From density inequalities to an energy bound: Gd⁵⁵⁺

Gd⁵⁵⁺ (fluorine-like gadolinium) has 9 electrons and a fixed nucleus, with H = Σᵢ(−½∇ᵢ² − 64/rᵢ) + W (continuum, nonrelativistic, atomic units), where W sums 1/rᵢⱼ over 36 pairs. A state with density ρ has kinetic energy T ≥ K∫ρ^(5/3) with K = 2.235 (Lieb–Thirring, with Frank, Hundertmark, Jex and Nam's constant), and ⟨W⟩ ≥ D(ρ) − C∫ρ^(4/3) with C = 1.68 (Lieb–Oxford), where D is the Hartree energy. Use them to bound Gd⁵⁵⁺'s lowest energy E.

Bounds are rounded outwards (lower ones down, upper ones up). Gaps and percentages come from the printed numbers.

The Hartree–Fock determinant 1s² 2s² 2p⁵ ²P° gives E ≤ −7234. It has T = 7235 against K∫ρ^(5/3) = 5171, and a repulsion 97 below its Hartree energy against the allowance C∫ρ^(4/3) = 201 (ρ spherically averaged). So Lieb–Thirring gives away 2064, or 29% of T, and Lieb–Oxford 104.

Without W, Lieb–Thirring gives E ≥ −1.471 × 64² × 9^(1/3) ≥ −12533, where the exact shells give −64²(2/2 + 7/8) ≥ −7680. To keep W, use D(ρ) ≥ ∫Vρ − D(σ), which drops D(ρ − σ) ≥ 0. Here σ is a sum of Gaussians of charges q and radii a, with the potential V = Σq erf(r/a)/r. Then E ≥ 9μ − D(σ) + ∫min[Kρ^(5/3) − Cρ^(4/3) − (64/r − V + μ)ρ], minimized over ρ at each point. With (q, a) = (0.08, 0.0016), (0.52, 0.0076), (1.98, 0.023), (6.42, 0.06) and μ = −380, E ≥ −12081. That is still 4401 below the bare shells.

Instead, apply Lieb–Thirring only to a share ε of T, just to tame the concave term, and keep the rest exact. As f(ρ) = εKρ^(5/3) − Cρ^(4/3) ≥ −C²ρ/(4εK), that costs about εT + 9C²/(4εK) = 7235ε + 2.84/ε, which suggests ε ≈ 0.020. The full bound is best at ε = 0.02, which leaves 9 electrons in h = −0.49∇² − 64/r + V − C²/(0.08K), a shift of about 15.8. Then (q, a) = (1.32, 0.014), (2.87, 0.053), (4.82, 0.085) gives D(σ) ≤ 537.9 (the unrounded sum of self-energies near 49.7, 62.0, 109 and cross terms near 78.0, 83.3, 156) and, per electron, the lower bounds 1s² −1924.4, 2s² −442.2, 2p⁵ −431.1, so E ≥ −6888.7 − 537.9 ≥ −7427.

A better line under f is a tangent to its convex envelope g, taken at the local value of σ: f(ρ) ≥ g(σ) + g′(σ)(ρ − σ). For ε = 0.024, g = f above ρ = (C/(2εK))³ = 3840, where the determinant has about 2.1 electrons. Now h = −0.488∇² − 64/r + V + g′(σ), with (q, a) = (0.54, 0.011), (1.24, 0.022), (7.12, 0.074). The tables give its terms at a few radii (adding V's parts as rounded), and then its filled levels beside the unscreened ones.

r | σ | V | g′(σ)
0.01 | 52000 | 43 + 59 + 108 = 210 | 40.9
0.02 | 14800 | 27 + 50 + 106 = 183 | −1.11
0.05 | 2120 | 11 + 25 + 94 = 130 | −13.2
0.1 | 508 | 5.4 + 12.4 + 67.2 = 85.0 | −13.2
0.2 | 2.12 | 2.7 + 6.2 + 35.6 = 44.5 | −13.2

subshell | electrons | −64²/(1.952n²) | determinant's orbital energy | level ≥
1s | 2 | −2098 | −1913 | −1910.7
2s | 2 | −525 | −433 | −440.1
2p | 5 | −525 | −422 | −430.5

With D(σ) ≤ 529.6 (the unrounded sum of self-energies near 10.6, 27.9, 273 and cross terms near 30.7, 58.0, 129) and ∫[σg′(σ) − g(σ)] ≤ 26.1, E ≥ −6854.1 − 529.6 − 26.1 ≥ −7410. Other shares, with σ refitted, give:

ε | constant shift: E ≥ | tangent: E ≥ | gain
0.006 | −7655 | −7655 | none
0.01 | −7495 | −7495 | none
0.05 | −7571 | −7449 | 122
0.1 | −7960 | −7558 | 402

Evaluating each step in the determinant splits the gap (uncertified):

step | constant, ε = 0.02 | tangent, ε = 0.024
Lieb–Oxford | 104.0 | 104.0
Lieb–Thirring on εT | 41.3 | 49.5
replacing f by a line | 44.6 | 19.7
D(ρ − σ) | 0.2 | 0.1
the rest (orbital relaxation, mesh and rounding) | 2.9 | 2.7

The pointwise, constant and tangent bounds miss the determinant by 67%, 2.7% and 2.4% of its energy. In the last, Lieb–Oxford causes 59% of the gap. The bound −7410 closes 61% of the bare shells' gap. Onsager's smearing, which needs no share of T, gives the best bound, E ≥ −7315. The pointwise, constant and tangent bounds took 0.3, 0.4 and 3 seconds, but the constant one started from the σ of Onsager's bound, which took 1.